Bounds from closed walks for the Hubbard model on a chain with four-rings and five sites per cell at n = 1

Spin-½ electrons move on an infinite one-dimensional lattice with sites A, B, C, D and E in each cell. Each cell's bonds, with the far end's cell offset in brackets, are of three types:
  α: B–C, B–E, C–D, D–E, with t = 1
  β: A–E(1), C–A(1), with t = 1
  γ: A–C, A–E, with t = 2
Coordination numbers are 4 for A, C and E, and 2 for B and D.

  H = −Σ_bonds t T_ij + Σ_sites U d_i,

with T_ij = Σ_σ (c†_iσ c_jσ + h.c.), n_i = n_i↑ + n_i↓ and d_i = n_i↑ n_i↓. Here U = 16. There is n = 1 electron per site, and e is the ground-state energy per site. What do closed walks prove about e and ⟨d⟩?

Bounds are rounded outwards (lower ones down, upper ones up). Gaps come from the printed bounds, as does the percentage after “at least”, which is rounded down.

The Langer–Mattis bound. The lattice is bipartite, with A, B and D on one side and C and E on the other, so averaging over particle–hole conjugation makes every ⟨n_iσ⟩ = ½. Then b_iσ = (2n_i,−σ − 1)c_iσ has {b, b†} = 1 and ⟨{c, b†}⟩ = 0, so c and b obey Pauli's principle as two orbitals would. Since d = (c†b + b†c)/4 + n_σ/2, H is quadratic in them apart from U/4 per site, and a level ε of the hopping matrix gives the block [[ε, 2], [2, 0]] for each spin. Filling the negative levels gives
  e ≥ 4 − avg √(ε² + 16),
where avg is the mean over that matrix's spectrum. The Fermi sea in a staggered magnetic field ±Δ has ⟨d_i⟩ = ¼ − m_i², m_i being its staggered shift of ⟨n_i↑⟩. With |U|m² ≥ 2Δm − Δ²/|U|,
  e ≤ 4 + Δ²/16 − avg √(ε² + Δ²).

At wave number k the levels solve ε⁵ − (14 + 8 cos k)ε³ + (4 − 4 cos 2k)ε = 0. Let w count the walks of j steps to each site, weighted by the product of their t. Then Σw², averaged over the start, is M_2j = avg ε^2j.
  From A, by j:
    1: 2 on C, E; 1 on C(−1), E(1). Σw² = 10.
    2: 10 on A; 4 on A(−1), B, D, A(1); 1 on B(−1), D(−1), B(1), D(1). Σw² = 168.
    3: 32 on C, E; 20 on C(−1), E(1); 10 on E(−1), C(1); 4 on C(−2), E(2). Σw² = 3080.
    4: 168 on A; 96 on A(−1), A(1); 64 on B, D; 30 on B(−1), D(−1), B(1), D(1); 18 on A(−2), A(2); 4 on B(−2), D(−2), B(2), D(2). Σw² = 59160.
    5: 560 on C, E; 420 on C(−1), E(1); 270 on E(−1), C(1); 140 on C(−2), E(2); 44 on E(−2), C(2); 18 on C(−3), E(3). Σw² = 1169520.
  From B (and likewise D), by j:
    1: 1 on C, E. Σw² = 2.
    2: 4 on A; 2 on B, D; 1 on A(−1), A(1). Σw² = 26.
    3: 13 on C, E; 6 on C(−1), E(1); 2 on E(−1), C(1); 1 on C(−2), E(2). Σw² = 420.
    4: 64 on A; 30 on A(−1), A(1); 26 on B, D; 8 on B(−1), D(−1), B(1), D(1); 4 on A(−2), A(2); 1 on B(−2), D(−2), B(2), D(2). Σw² = 7540.
    5: 210 on C, E; 140 on C(−1), E(1); 80 on E(−1), C(1); 40 on C(−2), E(2); 10 on E(−2), C(2); 4 on C(−3), E(3). Σw² = 143632.
    6: 1120 on A; 690 on A(−1), A(1); 420 on B, D; 220 on B(−1), D(−1), B(1), D(1); 184 on A(−2), A(2); 50 on B(−2), D(−2), B(2), D(2); 18 on A(−3), A(3); 4 on B(−3), D(−3), B(3), D(3). Σw² = 2831424.
  From C (and likewise E), by j:
    1: 2 on A; 1 on B, D, A(1). Σw² = 7.
    2: 7 on C; 6 on E; 4 on E(1); 2 on C(−1), C(1); 1 on E(2). Σw² = 110.
    3: 32 on A; 20 on A(1); 13 on B, D; 10 on A(−1); 6 on B(1), D(1); 4 on A(2); 2 on B(−1), D(−1); 1 on B(2), D(2). Σw² = 1960.
    4: 110 on C; 100 on E; 84 on E(1); 56 on C(−1), C(1); 30 on E(2); 24 on E(−1); 10 on C(−2), C(2); 4 on E(3). Σw² = 37120.
    5: 560 on A; 420 on A(1); 270 on A(−1); 210 on B, D; 140 on B(1), D(1), A(2); 80 on B(−1), D(−1); 44 on A(−2); 40 on B(2), D(2); 18 on A(3); 10 on B(−2), D(−2); 4 on B(3), D(3). Σw² = 728392.
Carried on to j = 6, this gives M_2 = (10 + 2 × 2 + 2 × 7)/5 = 5.6, M_4 = (168 + 2 × 26 + 2 × 110)/5 = 88, M_6 = (3080 + 2 × 420 + 2 × 1960)/5 = 1568, M_8 = (59160 + 2 × 7540 + 2 × 37120)/5 = 29696, M_10 = 582713.6 and M_12 = 11690176.

In x = ε², the square root has negative even derivatives and positive odd ones. So Gauss's quadrature overestimates its mean, and Radau's, with an extra node at x = 0, underestimates it.
  One Gauss node, at M_2: e ≥ 4 − √(5.6 + 16) ≥ −0.6476.
  One Radau node, at M_4/M_2 = 110/7 with weight M_2²/M_4 = 98/275, and Δ = 7.7: 4 + 3.705625 − (177/275) × 7.7 − (98/275)√(110/7 + 59.29) gives e ≤ −0.3366.
More nodes are zeros of the orthogonal polynomials P_(j+1) = εP_j − a_j P_(j−1), with a_j = 5.6, 354/35, 1350/413, 39788/4779, 597493/164430, ≈5.7996. Numbers marked ≈ are rounded from exact fractions, which the later steps use. An equation with ≈ has rounded coefficients, and the nodes solve the exact one. Each sum is of weight × square root, and its bound is certified from unrounded values.
  Gauss, to M_6: 59x² − 1120x + 1080 = 0 at 1.01898 and 17.96407; 0.72966 × 4.12541 + 0.27034 × 5.82787 ≈ 4.58565, so e ≥ −0.5857.
  Radau, to M_8, Δ = 7.7: 81x² − 2212x + 12080 = 0 at 7.54657 and 19.76208; 0.56464 × 7.70000 + 0.24589 × 8.17536 + 0.18947 × 8.89112 ≈ 8.04257, so e ≤ −0.3369.
  Gauss, to M_10: x³ − 30.942x² + 218.11x − 66.516 ≈ 0 at 0.31927, 10.20219 and 20.42091; 0.62844 × 4.03971 + 0.21413 × 5.11881 + 0.15743 × 6.03497 ≈ 4.58489, so e ≥ −0.5849.
  Radau, to M_12, Δ = 7.7: x³ − 36.742x² + 376.49x − 931.45 ≈ 0 at 3.63727, 12.32191 and 20.78280; 0.52431 × 7.70000 + 0.16406 × 7.93267 + 0.17412 × 8.46238 + 0.13751 × 8.94834 ≈ 8.04258, so e ≤ −0.3369.
Walks of 16, 24 or 32 steps give −0.5849 ≤ e ≤ −0.3369, in <0.1 s. By Radau's rule the lower formula is at most −0.5848.

Anderson's bound instead spreads one cell of H − μN over equivalent terms of an operator h on the sites A0 B0 C0 E0 A1 E1, numbered from 1, and takes its lowest level over all particle numbers. Sites are named by position, so B1 is site B of cell 1. The best weights, at μ = 8, round to
  h = −2.53 T_23 − 1.47 T_24 − 0.75 T_16 − 1.25 T_35 − 2.67 T_13 − 1.29 T_14 − 0.04 T_56 + 16.22 d_1 − 0.22 d_5 + 32 d_2 + 28.33 d_3 + 3.69 d_4 − 0.02 d_6 − 8.11 n_1 + 0.11 n_5 − 16 n_2 − 14.16 n_3 − 1.85 n_4 + 0.01 n_6.
With 0, 1, 2, … electrons the lowest levels are about 0.00, −18.18, −32.39, −40.39, −42.573, −42.586, −42.595, −42.586, −42.573, −40.40, −32.40, −18.18, 0.00. The proved minimum gives e ≥ [−42.5955 + 8 × 5]/5 = −0.5191. A separate certificate, not shown, has less rounded coefficients, and its own minimum over all particle numbers gives −0.5169.
Below, U varies, and the best bounds' gap is relative to |upper bound|.
U | Langer–Mattis | cluster | upper bound | gap
4 | −1.1602 | −1.3090 | −0.9483 | 22%
8 | −0.8904 | −0.8966 | −0.6112 | 46%
16 | −0.5849 | −0.5169 | −0.3369 | 53%
32 | −0.3311 | −0.2717 | −0.1732 | 57%
64 | −0.1725 | −0.1376 | −0.0872 | 58%
The cluster is better at U = 16, 32 and 64. At large U the two formulas tend to −11.2/|U| and −5.6/|U|.

At U = 16, a matrix-product state of bond dimension 100 improves the upper bound to −0.4140, so at least 31% of the gap between the two 32-step bounds lies on the upper side. Thus −0.5169 ≤ e ≤ −0.4140. The lower bound comes from the separate certificate for the cluster. Since e is concave in U with slope ⟨d⟩, the chord to U = 32 gives ⟨d⟩ ≥ (−0.2717 + 0.4140)/16 ≥ 0.008, and that to U = 8 gives ⟨d⟩ ≤ (−0.4140 + 0.8904)/8 ≤ 0.060. Uncertified, the lower formula's slope is 0.027, and the best trial state has 0.022.